Bounds on the lowest ²Σ⁺ and ⁴Σ⁺ levels of BeLiHe⁶⁺ (line with spacings R and 3R/2, R = 0.8 bohr)

Three electrons move in the continuum around fixed nuclei: Li, He and Be lie on a line in that order, with spacings R and 3R/2, where R = 0.8. In atomic units Ĥ = h₁ + h₂ + h₃ + 1/r₁₂ + 1/r₁₃ + 1/r₂₃, with h = −∇²/2 − 3/r_Li − 2/r_He − 4/r_Be. Energies omit the nuclear repulsion, 6/0.8 + 8/1.2 + 12/2 ≈ 20.167. The point group is C∞v, of whose rotations about the z axis only multiples of 45° are used to sort the states. In each of the sectors ²Σ⁺ (totally symmetric) and ⁴Σ⁺, the levels are E₀ ≤ E₁ ≤ …, with each multiplet counted once. Enclose E₀.

Bounds are rounded outwards (lower ones and ρ down, upper ones up). Percentage gaps come from the printed numbers.

The simplest bound unites the centres. With the hydrogen-like g_A = −∇²/2 − 9/r_A, h = (1/3)g_Li + (2/9)g_He + (4/9)g_Be, so dropping the repulsion and filling each g's shells gives at least −91.125 for doublets (1s² 2s) and −60.75 for quartets (1s 2s 2p). The states of h below −1.96 are counted by the eigenvalues above 1 of its Birman–Schwinger kernel. Expanding that in 1950 Sturmians, with a bound on the rest, shows that eigenvalue number 29 is at most 0.98, so there are only 28: 10×σ + 5×π + 3×δ + φ. Gaussian orbitals |i⟩ approximate those, and 5×σ + 3×π + δ more allow for correlation. Bounds on their residuals prove h ≥ Σ eᵢ|i⟩⟨i| − 1.96(1 − P), where P projects on all 41. These are the main ones used below, with their radius about the centre of charge, their mean inverse distance from each kind of centre (which shows where they sit) and their e:

orbital | √⟨r²⟩ | ⟨1/r_Li⟩ | ⟨1/r_He⟩ | ⟨1/r_Be⟩ | e
1σ | 0.986 | 0.53 | 0.90 | 3.89 | −11.234
2σ | 0.970 | 2.51 | 1.84 | 0.69 | −9.520
3σ | 0.958 | 1.76 | 1.85 | 0.97 | −6.941
1π | 1.19 | 0.77 | 1.01 | 0.88 | −5.269
4σ | 1.6 | 0.63 | 0.87 | 0.87 | −4.363
5σ | 1.7 | 0.65 | 0.84 | 1.00 | −4.055
6σ | 1.6 | 0.99 | 0.82 | 0.85 | −3.484
1δ | 1.8 | 0.57 | 0.67 | 0.60 | −3.280
1φ | 2.5 | 0.41 | 0.45 | 0.43 | −2.165

Without repulsion a configuration has its bare energy, the sum of its e. Bazley's projection restores part of the repulsion: by Cauchy–Schwarz, 1/r₁₂ is at least the operator that is (Q r₁₂ Q)⁻¹ on a set Q of orbital pairs and 0 elsewhere. One use of it is to split Ĥ into pairs, as half the sum of hᵢ + hⱼ + 2/rᵢⱼ. Each term is then above −19.545 (³Σ⁺) as a triplet and −19.615 (¹Σ⁺) as a singlet. That gives (3/4)(−19.545 − 19.615) ≥ −29.370 for doublets, which have on average 3/2 pairs of each kind, and (3/2)(−19.545) ≥ −29.318 for quartets, whose three pairs are all triplets. With the three projected repulsions kept together, a state with an electron outside P is only known to lie above the other two electrons' bound plus that electron's −1.96. That is a ceiling on the bounds, at −20.536 − 1.96 = −22.496 for doublets and −20.140 − 1.96 = −22.100 for quartets. With all pairs in Q, the sectors with the lowest bounds are:

sector | lowest configuration | bare | configurations | E₀ ≥
²Σ⁺ | (1σ)² 2σ | −11.234 − 11.234 − 9.520 = −31.988 | 2659 | −28.676
²Π | (1σ)² 1π | −11.234 − 11.234 − 5.269 = −27.737 | 3768 | −24.313
²Δ | (1σ)² 1δ | −11.234 − 11.234 − 3.280 = −25.748 | 2847 | −22.725
²Φ | (1σ)² 1φ | −11.234 − 11.234 − 2.165 = −24.633 | 1962 | ceiling
⁴Σ⁺ | 1σ 2σ 3σ | −11.234 − 9.520 − 6.941 = −27.695 | 1109 | −25.348
⁴Π | 1σ 2σ 1π | −11.234 − 9.520 − 5.269 = −26.023 | 1780 | −23.881
⁴Δ | 1σ 2σ 1δ | −11.234 − 9.520 − 3.280 = −24.034 | 1312 | −22.322
⁴Φ | 1σ 2σ 1φ | −11.234 − 9.520 − 2.165 = −22.919 | 905 | ceiling

The next bare energies in ²Σ⁺ are 1σ (2σ)² at −30.274, (1σ)² 3σ at −29.409 and 1σ 2σ 3σ at −27.695. The next bare energies in ⁴Σ⁺ are 1σ 2σ 4σ at −25.117, 1σ 2σ 5σ at −24.809 and 1σ 2σ 6σ at −24.238. With Q limited to pairs of the lowest orbitals (49 s in all), the ceiling and the first two levels' bounds are:

orbitals | ²Σ⁺ ceiling | E₀ ≥ | E₁ ≥ | ⁴Σ⁺ ceiling | E₀ ≥ | E₁ ≥
2 | −22.704 | −29.042 | −27.834 | −22.140 | −27.122 | −24.544
3 | −22.689 | −28.963 | −27.691 | −22.113 | −25.542 | −24.517
5 | −22.687 | −28.960 | −27.687 | −22.113 | −25.542 | −24.517
8 | −22.660 | −28.927 | −27.666 | −22.112 | −25.531 | −24.208
12 | −22.638 | −28.891 | −27.629 | −22.107 | −25.452 | −23.312
18 | −22.628 | −28.876 | −27.612 | −22.106 | −25.434 | −23.291
28 | −22.619 | −28.863 | −27.600 | −22.105 | −25.421 | −23.284
34 | −22.600 | −28.836 | −27.558 | −22.104 | −25.387 | −23.264
41 | −22.496 | −28.676 | −27.481 | −22.100 | −25.348 | −23.239

For a normalized ψ of K symmetrized correlated Gaussians, λ = ⟨Ĥ⟩ is an upper bound and r = (Ĥ − λ)ψ is the residual. If λ < ρ ≤ E₁, then (Ĥ − E₀)(Ĥ − ρ) ≥ 0, which gives Temple's E₀ ≥ λ − ‖r‖²/(ρ − λ). Even with half its kinetic energy, h is certified to stay above −23. So with T the electrons' kinetic energy and any s > 0, Ĥ + c ≥ (T + s)/2 for c = 69 + s/2. Dividing the product by Ĥ + c discounts the residual's short wavelengths, and gives the weighted bound E₀ ≥ λ − μ(ρ + c)/(ρ − λ) for a certified μ ≥ 2⟨r|(T + s)⁻¹|r⟩. Both norms are rounded up far enough to cover the rounding of λ.

²Σ⁺ has ρ = −27.481, s = 20 and c = 79:

K | λ | ‖r‖² | μ | Temple's bound | weighted bound | seconds
4 | −27.985 | 106 | 0.564 | −238.4 | −85.638 | 0.3
8 | −28.256 | 86.4 | 0.274 | −139.8 | −46.471 | 0.7
16 | −28.387 | 60.5 | 0.124 | −95.2 | −35.439 | 1.6
32 | −28.442 | 36.3 | 0.0462 | −66.3 | −30.919 | 3.9
64 | −28.463 | 23.3 | 0.0157 | −52.2 | −29.287 | 13
128 | −28.469 | 11.6 | 0.00331 | −40.3 | −28.642 | 46
256 | −28.4708 | 5.42 | 0.000628 | −33.95 | −28.5035 | 180

In the last row ρ − λ = 0.9898, so the weighted bound subtracts 0.000628·51.519/0.9898 ≤ 0.0327.

⁴Σ⁺ has ρ = −23.239, s = 20 and c = 79:

K | λ | ‖r‖² | μ | Temple's bound | weighted bound | seconds
4 | −24.753 | 109 | 0.775 | −96.8 | −53.297 | 0.3
8 | −25.060 | 61.5 | 0.267 | −58.9 | −33.236 | 0.7
16 | −25.216 | 49.6 | 0.135 | −50.4 | −29.024 | 1.7
32 | −25.283 | 35.1 | 0.0483 | −42.5 | −26.601 | 4.9
64 | −25.304 | 19.0 | 0.0135 | −34.51 | −25.669 | 14
128 | −25.3099 | 9.07 | 0.00294 | −29.69 | −25.3891 | 48
256 | −25.3110 | 4.66 | 0.000662 | −27.57 | −25.3289 | 170

In the last row ρ − λ = 2.0720, so the weighted bound subtracts 0.000662·55.761/2.0720 ≤ 0.0179.

Here are the lower bounds together. In brackets is each one's gap to the best upper bound, relative to the ionization energy (the ion's ground energy, from a separate trial function, less this level's upper bound: −20.428 + 28.470 = 8.042 for ²Σ⁺) and the mean electron repulsion (2.338 for ⁴Σ⁺).

method | ²Σ⁺ | ⁴Σ⁺
united centres | −91.125 (779%) | −60.75 (1516%)
bare | −31.988 (44%) | −27.695 (102%)
pairs | −29.370 (11%) | −29.318 (171%)
Bazley, 41 orbitals | −28.676 (2.6%) | −25.348 (1.6%)
Temple | −33.95 (68%) | −27.57 (97%)
weighted | −28.5035 (0.41%) | −25.3289 (0.77%)
E₀ ∈ | [−28.5035, −28.4708] | [−25.3289, −25.3110]

⁴Σ⁺ − ²Σ⁺ is in [3.1419, 3.1925], and the first row whose bound on ⁴Σ⁺ proves that order is "bare". Adding at least 20.166 for the centres puts ²Σ⁺ above −8.338, at least 9.759 above separated ground-state Be²⁺ + Li²⁺ + He²⁺ (at most −(4 − 5/16)² − 9/2 ≤ −18.097, by a screened 1s² trial function). Adding at least 20.166 for the centres puts ⁴Σ⁺ above −5.163, at least 9.337 above separated ground-state Be³⁺ + Li²⁺ + He⁺ (−8 − 9/2 − 2 = −14.5). The lowest doublet is ²Σ⁺, as the same methods give ²Π ≥ −24.313, ²Δ ≥ −22.725 and at least −22.496 in every other sector. The lowest quartet is ⁴Σ⁺, as the same methods give ⁴Π ≥ −23.881, ⁴Δ ≥ −22.322 and at least −22.100 in every other sector. The last trial functions have these means, which are not bounds (Σ runs over the electrons or their pairs, and equivalent centres are averaged):

state | kinetic energy | r₁₂ | Σ1/rᵢⱼ | Σ1/r_Li | Σ1/r_He | Σ1/r_Be
²Σ⁺ | 17.636 | 1.42 | 3.308 | 3.829 | 3.538 | 7.713
⁴Σ⁺ | 17.540 | 1.52 | 2.338 | 4.745 | 4.465 | 5.507